Casimir bounds for Ni₁₀ as a 10-site fragment of the triangular lattice

All 10 sites are Ni²⁺ (s = 1). H = Σ J Sᵢ·Sⱼ over 13 bonds (model values, cm⁻¹):
J = 4 on 1–2, 2–3, 3–4, 3–6, 3–7, 4–5, 4–7, 4–8, 5–8, 6–7, 7–8, 8–9, 9–10
Bound E₀, the lowest of its 59,049 energies, by splitting H into solvable pieces.

Bounds are rounded outwards (lower ones down, upper ones up). Gaps, the slack and its shares come from the printed numbers.

If H is a sum of pieces, E₀ is at least the sum of their lowest eigenvalues. S(A) sums the spins on the sites A, so S(A)² = Σ s(s+1) + 2Σ Sᵢ·Sⱼ. Two such spins of sizes a and b, coupled to c (written a ⊗ b → c), have S(A)·S(B) = [c(c+1) − a(a+1) − b(b+1)]/2. Images are under (1 10)(2 9)(3 8)(4 7)(5 6).

Minimizing each bond, E₀ ≥ −13×4×1×(1 + 1) = −104. That would need S₃·S(2,4,6,7) = −4×2 = −8, below its minimum −5.

A star is a site with some of its neighbours. A linear program shares the couplings among stars:
  2 S₄·S(3,5,7,8) ≥ −2×1×(4 + 1) = −10; likewise S₇·S(3,4,6,8)
  2 S₃·S(4,6,7) ≥ −2×1×(3 + 1) = −8; likewise S₈·S(4,5,7)
  4 S₂·S(1,3) ≥ −4×1×(2 + 1) = −12; likewise S₉·S(8,10)
  2 S₅·S(4,8) ≥ −2×1×(2 + 1) = −6; likewise S₆·S(3,7)
Pairs in several pieces get their full J: 2×2 = 4 on 3–4, 3–6, 3–7, 4–5, 4–7 (and pairs equivalent by symmetry). So E₀ ≥ −2×10 − 2×8 − 2×12 − 2×6 = −72. No weights do better: ⟨Sᵢ·Sⱼ⟩ = −2 on 1–2, 3–6, 4–7, 5–8, 9–10; −1 on 2–3, 3–4, 3–7, 4–5, 4–8, 6–7, 7–8, 8–9 obeys all such inequalities at this energy. But it makes S(3,4,7)² = 6 + 2×(−2×1 − 2) = −2, below its minimum 0.

Adding triangles:
  (2/3) S₄·S(3,5,7) ≥ −(2/3)×1×(3 + 1) = −8/3; likewise S₇·S(4,6,8)
  4 S₂·S(1,3) ≥ −4×1×(2 + 1) = −12; likewise S₉·S(8,10)
  (4/3) S₃·S(4,6) ≥ −(4/3)×1×(2 + 1) = −4; likewise S₈·S(5,7)
  (2/3) S(3,4,7)² ≥ 0; likewise S(4,7,8)²
  (4/3) S(3,6,7)² ≥ 0; likewise S(4,5,8)²
  (2/3) S₄·S(3,5) ≥ −(2/3)×1×(2 + 1) = −2; likewise S₇·S(6,8)
Pairs in several pieces get their full J: 2×4/3 + 2×2/3 = 4 on 3–4, 4–7; 8/3 + 4/3 = 4 on 3–6, 3–7; 8/3 + 2×2/3 = 4 on 4–5 (and pairs equivalent by symmetry). Subtract the squares' s(s+1) terms, 12×2 = 24. So E₀ ≥ −2×8/3 − 2×12 − 2×4 − 2×2 − 24 = −196/3. Bicliques such as S(3,7)·S(4,6) gain nothing.

S(A)², S(B)² and S(A)·S(B) commute, so mixed pieces are solvable too, bonded or not:
  S₄·S(3,5,7,8) + (1/6) S(3,5,7,8)² is least at 1 ⊗ 3 → 2: (−4) + (1/6)×12 = −2 [2 images]
  2 S₃·S(4,6,7) + (1/2) S(4,6,7)² is least at 1 ⊗ 2 → 1: 2×(−3) + (1/2)×6 = −3 [2 images]
  4 S₂·S(1,3) ≥ −4×1×(2 + 1) = −12; likewise S₉·S(8,10)
  −(1/3) S₃·S(5,8) + (1/6) S(5,8)² is least at 1 ⊗ 1 → 2: −(1/3)×1 + (1/6)×2 = 0 [2 images]
  (2/3) S₄·S(3,5) ≥ −(2/3)×1×(2 + 1) = −2; likewise S₇·S(6,8)
  (4/3) S₅·S(4,8) + (1/3) S(4,8)² is least at 1 ⊗ 2 → 1: (4/3)×(−3) + (1/3)×6 = −2 [2 images]
  −(4/3) S₄·S₆ ≥ −(4/3)×1×1 = −4/3; likewise S₅·S₇
Pairs in several pieces get their full J: 2 + 1 + 2/3 + 1/3 = 4 on 3–4, 3–7; 1/3 − 1/3 = 0 on 3–5; 2 + 4/3 + 2×1/3 = 4 on 3–6; 2×1/3 − 2×1/3 = 0 on 3–8; 4/3 + 2×1 + 2/3 = 4 on 4–5; 1 + 1/3 − 4/3 = 0 on 4–6; 4×1 = 4 on 4–7 (and pairs equivalent by symmetry). Subtract the squares' s(s+1) terms, (19/3)×2 = 38/3. So E₀ ≥ −2×2 − 2×3 − 2×12 − 2×2 − 2×2 − 2×4/3 − 38/3 = −172/3.

Any state's mean energy bounds E₀ from above. A collinear state with 2, 4, 6, 8, 10 down frustrates 3–7, 4–8 and gives −11×4 + 2×4 = −36. In a coupled state Sᵢ acts as gᵢS(A) (projection theorem), with g = 1 at first. Joining A to B adds the energy K times the product S(A)·S(B), where K = Σ J gᵢgⱼ over the bonds between them:
  Align S(1,3) to 2: g = 1/2.
  Align S(4,6) to 2: g = 1/2.
  Align S(5,7) to 2: g = 1/2.
  Align S(8,10) to 2: g = 1/2.
  S(1,3) with S₂, 2 ⊗ 1 → 1: product (2 − 6 − 2)/2 = −3, K = 2×4×(1/2) = 4, energy −12; g scales by (6 − 3)/2 = 3/2 and −1/2.
  S(1,2,3) with S(4,6), 1 ⊗ 2 → 1: product (2 − 2 − 6)/2 = −3, K = 2×4×(1/2)×(3/4) = 3, energy −9; g scales by (2 − 3)/2 = −1/2 and 3/2.
  S(8,10) with S₉, 2 ⊗ 1 → 1: product (2 − 6 − 2)/2 = −3, K = 2×4×(1/2) = 4, energy −12; g scales by (6 − 3)/2 = 3/2 and −1/2.
  S(1,2,3,4,6) with S(8,9,10), 1 ⊗ 1 → 2: product (6 − 2 − 2)/2 = 1, K = 4×(3/4)×(3/4) = 2.25, energy 2.25; g scales by 1/2 and 1/2.
  S(1,2,3,4,6,8,9,10) with S(5,7), 2 ⊗ 2 → 0: product (0 − 6 − 6)/2 = −6, K = 4×(−3/16)×(1/2) + 5×4×(3/8)×(1/2) = 3.375, energy −20.25.
So E₀ ≤ −2×12 − 9 + 2.25 − 20.25 = −51, with S = 0.

method | certified E₀ | relative gap to −53.074
13 bonds | ≥ −104.000 | 96.0%
+ 48 stars | ≥ −72.000 | 36%
+ 4 triangles | ≥ −65.334 | 23%
+ 3 bicliques | ≥ −65.334 | 23%
14 pieces as above | ≥ −57.334 | 8.0%
best mixed pieces found (0.7 s) | ≥ −57.007 | 7.4%
SDP, ⟨O†O⟩ ≥ 0 for O linear in the spins (25 moments, <0.1 s) | ≥ −72.930 | 37%
SDP, O quadratic (560 moments, 0.3 s) | ≥ −53.692 | 1.2%
collinear | ≤ −36.000 | 32%
coupled | ≤ −51.000 | 3.9%
matrix-product state (51 multiplets kept, S = 0, 0.6 s) | ≤ −53.074 | 0

Uncertified ⟨Sᵢ·Sⱼ⟩, averaged over images, in the matrix-product state (coupled state in brackets): −1.737 (−1.500) on 1–2, −1.142 (−1.500) on 2–3, −1.277 (−1.125) on 3–4, −1.321 (−1.125) on 3–6, 0.587 (0.563) on 3–7, −1.228 (−1.125) on 4–5, −1.032 (−1.125) on 4–7. The last split's slack, −53.074 + 57.334 = 4.26, divides among its pieces by how far their means in that state (from unrounded correlations) exceed their minima:
piece | mean | minimum | share with images
2 S₃·S(4,6,7) + 0.5 S(4,6,7)² | −2.33 | −3 | 31%
4 S₂·S(1,3) | −11.52 | −12 | 23%
(2/3) S₄·S(3,5) | −1.67 | −2 | 15%
(4/3) S₅·S(4,8) + (1/3) S(4,8)² | −1.67 | −2 | 15%
S₄·S(3,5,7,8) + (1/6) S(3,5,7,8)² | −1.84 | −2 | 8%
−(1/3) S₃·S(5,8) + (1/6) S(5,8)² | 0.10 | 0 | 5%
−(4/3) S₄·S₆ | −1.274 | −4/3 | 3%